The saturation field of a spin-(½, 1, ½) Heisenberg strip with three sites, two triangles and one pendant spin per cell

Each cell n ∈ ℤ has spins aₙ, bₙ and cₙ of lengths ½, 1 and ½ (ħ = 1), and

H = H₀ − h Sᶻ_total, with H₀ = Σₙ [−aₙ·bₙ − aₙ·cₙ − cₙ·aₙ₊₁ + 0.75 (aₙ·aₙ₊₁ + cₙ·cₙ₊₁)].

Bracket h_sat, the least h at which the polarized state is a ground state.

Bounds and percentage ranges are rounded outwards (lower ends down, upper ends up), but values after ≈ are rounded to the nearest. Excesses come from the printed numbers.

The polarized state has ⟨H₀⟩ = −1/2 − 2 × 1/4 + 2 × 0.75 × 1/4 = −0.625 per cell. A magnon (one spin lowered by a step) of momentum k costs an eigenvalue of h + T, where the Hermitian matrix T has

T_aa = 1.25 + 0.75 cos k, T_bb = 0.5, T_cc = 0.25 + 0.75 cos k, T_ab = −0.5√2, T_ac = −0.5 (1 + e^(−ik)), T_bc = 0.

With u = cos k, det(h + T) = h³ + 1.5uh² + 2h² + 0.5625u²h + 1.375uh + 0.0625h + (9/32)u² − 0.0625u − 7/32. This is h(h² + 3.5h + 2) at k = 0 and (h − 0.5)(h² + h − 0.25) at k = π. Over all k, the largest root in h occurs at k ≈ 0.860π. Below it a magnon lowers the energy, so h_sat ≥ h₁ ≈ 0.50982.

For each spin let ν = s − Sᶻ and β = S⁺/√(2s). Then, summing the quadratic form over sites, H = const + β†(h + T)β + V, with

V = Σₙ [−ν(aₙ)ν(bₙ) − ν(aₙ)ν(cₙ) − ν(cₙ)ν(aₙ₊₁) + 0.75 [ν(aₙ)ν(aₙ₊₁) + ν(cₙ)ν(cₙ₊₁)] + (h + 0.5) ν(bₙ)(ν(bₙ) − 1)/2].

Magnons attract through ν(aₙ)ν(bₙ), ν(aₙ)ν(cₙ) and ν(cₙ)ν(aₙ₊₁), so h₁ might not suffice.

N magnons that change H₀ by E prove h_sat ≥ −E/N. A site named twice is lowered twice. Each row below limits the span from the first magnon to the last, in sites ordered a₁, b₁, c₁, a₂, …, which cramps the larger N.

N | greatest span | states | momentum | mean span | h_sat ≥ | above h₁?
2 | 48 | 145 | 0.16π | 5.5 | 0.5154 | yes
3 | 24 | 876 | 0.85π | 12.8 | 0.5059 | no
4 | 12 | 862 | 0 | 8.7 | 0.4310 | no
5 | 8 | 455 | 0.49π | 6.0 | 0.2833 | no
6 | 6 | 126 | π | 4.2 | 0.1889 | no

The two magnons favour a₁c₁ (19%), c₁a₂ (19%) and b₁c₁ (7.0%), with the rest spread over other configurations.

From above, H is the sum of the translates of

K = −a₂·b₂ − a₂·c₂ − (1/2) (c₁·a₂ + c₂·a₃) + (3/4) (a₂·a₃ + c₁·c₂) − h[(1/2) (aᶻ₂ + aᶻ₃ + cᶻ₁ + cᶻ₂) + bᶻ₂],

whose polarized state lies below all its states with 1, 2, 3 and 4 magnons beyond h ≈ 0.8054, 0.804, 0.418 and 0.281 respectively (no larger number needs more than the highest of these), so h_sat ≤ 0.806. Longer runs of sites, and added terms that cancel between translates, give these upper bounds:

best cluster tried of each length | equal shares | best terms added | excess over 0.5154 | time
c₁…a₃ | 0.806 | 0.694 | 35% | 0.07 s
a₁…c₂ | 0.717 | 0.684 | 33% | 0.1 s
c₁…c₃ | 0.666 | 0.589 | 14% | 0.2 s
b₁…c₃ | 0.702 | 0.587 | 14% | 1 s

So 0.5154 ≤ h_sat ≤ 0.587, which exceeds h₁ by 1.0 to 15.2%. The lower bound comes from the row with N = 2 and greatest span 48, and the upper from the row b₁…c₃, by separate certificates that are not printed.

With coupling g on aₙ·aₙ₊₁ + cₙ·cₙ₊₁, and 2, 3 and 4 magnons kept within spans of only 32, 16 and 10 sites, which can understate or hide their binding:

g | h₁ | reached at | from 2 to 4 magnons | best upper bound on b₁…c₃
0.375 | 0.0441 | k ≈ 0.536π | 0.0443 (N = 2) | 0.0560
1.125 | 1.25 | k = π | no clear gain | 1.2565
1.5 | 2 | k = π | not needed | 2.0001
2.25 | 3.5 | k = π | not needed | 3.5001
3 | 5 | k = π | not needed | 5.0001